Saturation field of competing exchange on a five-coordinated tetragonal net, J = (−2, 1, 0.8)

Spins 1/2 sit on an infinite five-coordinated tetragonal net. Its 3D cell has eight sites (A1 to A8), and A3(0,1,1) is A3 shifted by (0,1,1) cells. Each cell's 20 bonds form three symmetry classes:
class 1, J₁ = −2: A1–A3, A1–A3(0,1,1), A2–A5, A2–A5(0,−1,0), A4–A6, A4–A6(1,0,0), A7–A8, A7–A8(1,0,−1) (making chains)
class 2, J₂ = 1: A1–A2, A3–A5(−1,−1,0), A4–A7, A6–A8(0,−1,−1) (making dimers)
class 3, J₃ = 0.8: A1–A6(0,0,−1), A1–A8, A2–A6(1,0,0), A2–A8(1,0,−2), A3–A4, A3–A7(0,−1,−2), A4–A5(0,−1,1), A5–A7 (making chains)
H = Σ J Sᵢ·Sⱼ − h Σ Sᶻᵢ counts each bond once, with ħ = 1. Bound h*, the least h at which the fully polarized state is a ground state.

Bounds are rounded outwards (lower ones down, upper ones up). Gaps and percentages come from the printed bounds.

Let p₁, p₂, p₃ average the singlet projector Π = 1/4 − S·S by class, and n average ν = 1/2 − Sᶻ. A cell's energy exceeds the polarized state's by 16p₁ − 4p₂ − 6.4 p₃ + 8hn. Since 0 ≤ Πᵢⱼ ≤ νᵢ + νⱼ, and the antiferromagnetic couplings sum to 2.6 at A1, h* ≤ 2.6.

Give a magnon, or one flipped spin, the amplitudes u = −1, 1, −1, 0, 1, 0, 0, 0 on A1, A2, A3, A4, A5, A6, A7, A8 in every cell. A bond's Π is then (Δu)²/2, and by class Σ(Δu)² is 0, 2 × 2² = 8 and 8 × 1² = 8. So h* ≥ (8 + 0.8 × 8)/(2 × 4) = 9/5 = 1.8.

Each of these optimized states lies below the polarized one for h under its entry, by interval arithmetic.
state | h* ≥
one magnon, with Bloch phases (29°, −29°, 58°) per cell | 1.813
eight unentangled spins, repeated by (1,0,0) (0,1,0) (0,0,1), with n = 0.06 | 1.688
one 16-site cluster, repeated by (1,0,0) (0,1,0) (0,0,2), with n = 0.08 | 1.692
one 16-site cluster joined by four 4-site gates, repeated by (1,0,0) (0,2,1) (0,0,1), with n = 0.09 | 1.692
A search for compact bound states of two, three or four magnons found none that beats one magnon.

Spread the coefficients of 16p₁ − 4p₂ − 6.4 p₃ + 8hn over a cluster to make an operator W, perhaps with added terms whose weights cancel over equivalent places. If W ≥ 0, then summing its symmetry copies shows that no state lies below the polarized one, so h* ≤ h. Here are five of 38 clusters tried with tuned weights, each the best trade-off of bound and simplicity in its size range, except IV, picked as a weaker contrast:
I, a pentagon with two of its 15 neighbours: A1, A2, A5, A7, A8, A4, A8(1,0,−1)
II, a pentagon with three of its 15 neighbours: A1, A2, A5, A7, A8, A4, A3, A6(1,0,0)
III, a pentagon with seven of its 15 neighbours: A1, A2, A5, A7, A8, A4, A3, A6(1,0,0), A3(0,1,1), A8(1,0,−1), A3(0,1,2), A5(0,−1,0)
IV, a class-3 bond with six of its eight neighbours and four further sites: A1, A6(0,0,−1), A3, A4(0,0,−1), A2, A8(0,−1,−2), A3(0,1,1), A4(−1,0,−1), A7(0,0,−1), A5(−1,−1,0), A5(0,−1,0), A7(0,−1,−2)
V, a class-2 bond with its eight neighbours and four further sites: A1, A2, A3, A5, A5(0,−1,0), A3(0,1,1), A8, A6(1,0,0), A6(0,0,−1), A8(1,0,−2), A4, A7, A4(0,0,−1), A7(0,0,−1)
The table has the best h at which a search by Newton's method certified each, to 0.001, with the number of free weights in brackets.
cluster | sites | equal weights | tuned weights | added pair terms | added three-site terms | gap relative to 1.813 | seconds
I | 7 | 3.147 | 2.078 (10) | 1.955 (32) | 1.955 (82) | 7.8% | 2
II | 8 | 2.175 | 1.955 (1) | none free | none free | 7.8% | 1
III | 12 | 3.311 | 1.955 (22) | not run | not run | 7.8% | 7
IV | 12 | 2.641 | 2.078 (10) | 1.955 (38) | not run | 7.8% | 6
V | 14 | 2.334 | 1.955 (6) | 1.955 (24) | not run | 7.8% | 20

At h = 1.96, number the sites of II from 1 to 8 and share out these weights evenly:
Π, class 1, total 16: 16 over 1–7, 2–3, 4–5, 6–8
Π, class 2, total −4: −4 over 1–2, 4–6
Π, class 3, total −6.4: −6.4 over 1–5, 2–8, 3–4, 6–7
ν, total 15.68: 11.88 over 1, 2, 4, 6; 3.8 over 3, 5, 7, 8
With 1 to 6 flipped spins, W's lowest levels are 0.0059, 0.12, 0.81, 1.7, 3.9, 6.3, and no other sector of flipped spins goes below the least of them. Interval Cholesky factorization proves W ≥ 0.0059 outside the polarized state, where it vanishes, so h* ≤ 1.96. The table's 1.955 comes from a separate certificate at that h, with the weights tuned to seven decimals.

The best upper bound is the table's entry for I with added pair terms, whose certificate isn't printed. So 1.813 ≤ h* ≤ 1.955. Cluster I closes 82% of the distance from 2.6 to 1.813. No state tried beats the single magnon's 1.813, but the bounds leave room for one.